Bounds on the lowest ²Σ⁺ and ⁴Σ⁺ levels of LiH₃³⁺ (line with spacings R, 2R/3 and R, R = 1.5 bohr)

Three electrons move in the continuum around fixed nuclei: H(1), Li, H(2) and H(3) lie on a line in that order, with spacings R, 2R/3 and R, where R = 1.5. In atomic units Ĥ = h₁ + h₂ + h₃ + 1/r₁₂ + 1/r₁₃ + 1/r₂₃, with h = −∇²/2 − 1/r_H(1) − 3/r_Li − 1/r_H(2) − 1/r_H(3). Energies omit the nuclear repulsion, 3/1 + 1/1.5 + 3/1.5 + 1/2.5 + 3/2.5 + 1/4 ≈ 7.517. The point group is C∞v, of whose rotations about the z axis only multiples of 45° are used to sort the states. In each of the sectors ²Σ⁺ (totally symmetric) and ⁴Σ⁺, the levels are E₀ ≤ E₁ ≤ …, with each multiplet counted once. Enclose E₀.

Bounds are rounded outwards (lower ones and ρ down, upper ones up). Percentage gaps come from the printed numbers.

The simplest bound unites the centres. With the hydrogen-like g_A = −∇²/2 − 6/r_A, h = (1/6)g_H(1) + (1/2)g_Li + (1/6)g_H(2) + (1/6)g_H(3), so dropping the repulsion and filling each g's shells gives at least −40.5 for doublets (1s² 2s) and −27 for quartets (1s 2s 2p). The states of h below −0.85 are counted by the eigenvalues above 1 of its Birman–Schwinger kernel. Expanding that in 2024 Sturmians, with a bound on the rest, shows that eigenvalue number 31 is at most 0.976, so there are only 30: 10×σ + 6×π + 3×δ + φ. Gaussian orbitals |i⟩ approximate those, and 6×σ + 3×π + δ more allow for correlation. Bounds on their residuals prove h ≥ Σ eᵢ|i⟩⟨i| − 0.85(1 − P), where P projects on all 44. These are the main ones used below, with their radius about the centre of charge, their mean inverse distance from each kind of centre (which shows where they sit) and their e:

orbital | √⟨r²⟩ | ⟨1/r_H(1)⟩ | ⟨1/r_Li⟩ | ⟨1/r_H(2)⟩ | ⟨1/r_H(3)⟩ | e
1σ | 0.646 | 0.65 | 2.99 | 1.05 | 0.41 | −6.583
2σ | 1.31 | 0.57 | 0.95 | 1.41 | 0.64 | −3.446
3σ | 1.86 | 1.08 | 0.89 | 0.57 | 0.41 | −2.851
1π | 1.45 | 0.53 | 0.91 | 0.74 | 0.40 | −2.705
4σ | 2.2 | 0.33 | 0.63 | 0.68 | 1.09 | −2.151
5σ | 2.2 | 0.67 | 0.58 | 0.70 | 0.40 | −1.909
1δ | 2.4 | 0.39 | 0.50 | 0.47 | 0.34 | −1.554
1φ | 3.7 | 0.28 | 0.32 | 0.31 | 0.26 | −0.992

Without repulsion a configuration has its bare energy, the sum of its e. Bazley's projection restores part of the repulsion: by Cauchy–Schwarz, 1/r₁₂ is at least the operator that is (Q r₁₂ Q)⁻¹ on a set Q of orbital pairs and 0 elsewhere. One use of it is to split Ĥ into pairs, as half the sum of hᵢ + hⱼ + 2/rᵢⱼ. Each term is then above −8.630 (³Σ⁺) as a triplet and −10.146 (¹Σ⁺) as a singlet. That gives (3/4)(−8.630 − 10.146) ≥ −14.082 for doublets, which have on average 3/2 pairs of each kind, and (3/2)(−8.630) ≥ −12.945 for quartets, whose three pairs are all triplets. With the three projected repulsions kept together, a state with an electron outside P is only known to lie above the other two electrons' bound plus that electron's −0.85. That is a ceiling on the bounds, at −11.566 − 0.85 = −12.416 for doublets and −9.287 − 0.85 = −10.137 for quartets. With all pairs in Q, the sectors with the lowest bounds are:

sector | lowest configuration | bare | configurations | E₀ ≥
²Σ⁺ | (1σ)² 2σ | −6.583 − 6.583 − 3.446 = −16.612 | 3328 | −13.572
²Π | (1σ)² 1π | −6.583 − 6.583 − 2.705 = −15.871 | 4741 | −12.871
²Δ | (1σ)² 1δ | −6.583 − 6.583 − 1.554 = −14.720 | 3508 | ceiling
²Φ | (1σ)² 1φ | −6.583 − 6.583 − 0.992 = −14.158 | 2349 | ceiling
⁴Σ⁺ | 1σ 2σ 3σ | −6.583 − 3.446 − 2.851 = −12.880 | 1412 | −11.107
⁴Π | 1σ 2σ 1π | −6.583 − 3.446 − 2.705 = −12.734 | 2245 | −10.742
⁴Σ⁻ | 1σ (1π)² | −6.583 − 2.705 − 2.705 = −11.993 | 1076 | ceiling
⁴Δ | 1σ 2σ 1δ | −6.583 − 3.446 − 1.554 = −11.583 | 1628 | ceiling
⁴Φ | 1σ 2σ 1φ | −6.583 − 3.446 − 0.992 = −11.021 | 1085 | ceiling

The next bare energies in ²Σ⁺ are (1σ)² 3σ at −16.017, (1σ)² 4σ at −15.317 and (1σ)² 5σ at −15.075. The next bare energies in ⁴Σ⁺ are 1σ 2σ 4σ at −12.180, 1σ 2σ 5σ at −11.938 and 1σ 3σ 4σ at −11.585. With Q limited to pairs of the lowest orbitals (59 s in all), the ceiling and the first two levels' bounds are:

orbitals | ²Σ⁺ ceiling | E₀ ≥ | E₁ ≥ | ⁴Σ⁺ ceiling | E₀ ≥ | E₁ ≥
2 | −12.630 | −14.632 | −13.932 | −10.285 | −12.208 | −11.587
3 | −12.593 | −13.895 | −13.797 | −10.196 | −11.498 | −11.256
5 | −12.588 | −13.890 | −13.791 | −10.196 | −11.498 | −11.256
7 | −12.572 | −13.770 | −13.380 | −10.174 | −11.191 | −10.760
13 | −12.568 | −13.763 | −13.374 | −10.173 | −11.187 | −10.759
18 | −12.555 | −13.747 | −13.347 | −10.168 | −11.169 | −10.547
30 | −12.549 | −13.737 | −13.335 | −10.165 | −11.160 | −10.542
37 | −12.523 | −13.697 | −13.305 | −10.157 | −11.148 | −10.514
44 | −12.416 | −13.572 | −13.167 | −10.137 | −11.107 | −10.481

For a normalized ψ of K symmetrized correlated Gaussians, λ = ⟨Ĥ⟩ is an upper bound and r = (Ĥ − λ)ψ is the residual. If λ < ρ ≤ E₁, then (Ĥ − E₀)(Ĥ − ρ) ≥ 0, which gives Temple's E₀ ≥ λ − ‖r‖²/(ρ − λ). Even with half its kinetic energy, h is certified to stay above −12.2. So with T the electrons' kinetic energy and any s > 0, Ĥ + c ≥ (T + s)/2 for c = 36.6 + s/2. Dividing the product by Ĥ + c discounts the residual's short wavelengths, and gives the weighted bound E₀ ≥ λ − μ(ρ + c)/(ρ − λ) for a certified μ ≥ 2⟨r|(T + s)⁻¹|r⟩. Both norms are rounded up far enough to cover the rounding of λ.

²Σ⁺ has ρ = −13.167, s = 10 and c = 41.6:

K | λ | ‖r‖² | μ | Temple's bound | weighted bound | seconds
4 | −13.216 | 26.7 | 0.211 | −558.2 | −135.652 | 0.4
8 | −13.305 | 23.3 | 0.145 | −182.2 | −43.181 | 0.9
16 | −13.372 | 14.3 | 0.0745 | −83.2 | −23.705 | 2.0
32 | −13.409 | 11.8 | 0.0316 | −62.2 | −17.122 | 5.8
64 | −13.424 | 6.73 | 0.0103 | −39.7 | −14.564 | 19
128 | −13.428 | 3.77 | 0.00275 | −27.9 | −13.728 | 61
256 | −13.4297 | 1.71 | 0.000591 | −19.94 | −13.4937 | 250

In the last row ρ − λ = 0.2627, so the weighted bound subtracts 0.000591·28.433/0.2627 ≤ 0.0640.

⁴Σ⁺ has ρ = −10.481, s = 10 and c = 41.6:

K | λ | ‖r‖² | μ | Temple's bound | weighted bound | seconds
4 | −10.855 | 19.0 | 0.190 | −61.7 | −26.665 | 0.3
8 | −10.958 | 19.4 | 0.155 | −51.7 | −21.071 | 0.8
16 | −11.034 | 13.1 | 0.0744 | −34.8 | −15.221 | 1.7
32 | −11.070 | 7.33 | 0.0289 | −23.6 | −12.597 | 4.6
64 | −11.082 | 4.66 | 0.00878 | −18.84 | −11.537 | 17
128 | −11.086 | 2.70 | 0.00239 | −15.55 | −11.209 | 57
256 | −11.0875 | 1.21 | 0.000532 | −13.09 | −11.1148 | 230

In the last row ρ − λ = 0.6065, so the weighted bound subtracts 0.000532·31.119/0.6065 ≤ 0.0273.

Here are the lower bounds together. In brackets is each one's gap to the best upper bound, relative to the ionization energy (the ion's ground energy, from a separate trial function, less this level's upper bound: −11.440 + 13.429 = 1.989 for ²Σ⁺) and the mean electron repulsion (1.646 for ⁴Σ⁺).

method | ²Σ⁺ | ⁴Σ⁺
united centres | −40.5 (1361%) | −27 (967%)
bare | −16.612 (160%) | −12.880 (109%)
pairs | −14.082 (33%) | −12.945 (113%)
Bazley, 44 orbitals | −13.572 (7.2%) | −11.107 (1.2%)
Temple | −19.94 (327%) | −13.09 (122%)
weighted | −13.4937 (3.2%) | −11.1148 (1.7%)
E₀ ∈ | [−13.4937, −13.4297] | [−11.107, −11.0875]

⁴Σ⁺ − ²Σ⁺ is in [2.3227, 2.4062], and the first row whose bound on ⁴Σ⁺ proves that order is "bare". Adding at least 7.516 for the centres puts ²Σ⁺ above −5.978, at least 1.744 above separated ground-state Li⁺ + H + H⁺ + H⁺ (at most −(3 − 5/16)² − 1/2 ≤ −7.722, by a screened 1s² trial function). Adding at least 7.516 for the centres puts ⁴Σ⁺ above −3.591, at least 1.909 above separated ground-state Li²⁺ + H + H + H⁺ (−9/2 − 1/2 − 1/2 = −5.5). The lowest doublet is ²Σ⁺, as the same methods give ²Π ≥ −12.871 and at least −12.416 in every other sector. The lowest quartet is ⁴Σ⁺, as the same methods give ⁴Π ≥ −10.742 and at least −10.137 in every other sector. The last trial functions have these means, which are not bounds (Σ runs over the electrons or their pairs, and equivalent centres are averaged):

state | kinetic energy | r₁₂ | Σ1/rᵢⱼ | Σ1/r_H(1) | Σ1/r_Li | Σ1/r_H(2) | Σ1/r_H(3)
²Σ⁺ | 8.499 | 1.59 | 2.799 | 1.779 | 6.034 | 3.144 | 1.703
⁴Σ⁺ | 7.307 | 2.25 | 1.646 | 2.269 | 4.478 | 2.740 | 1.597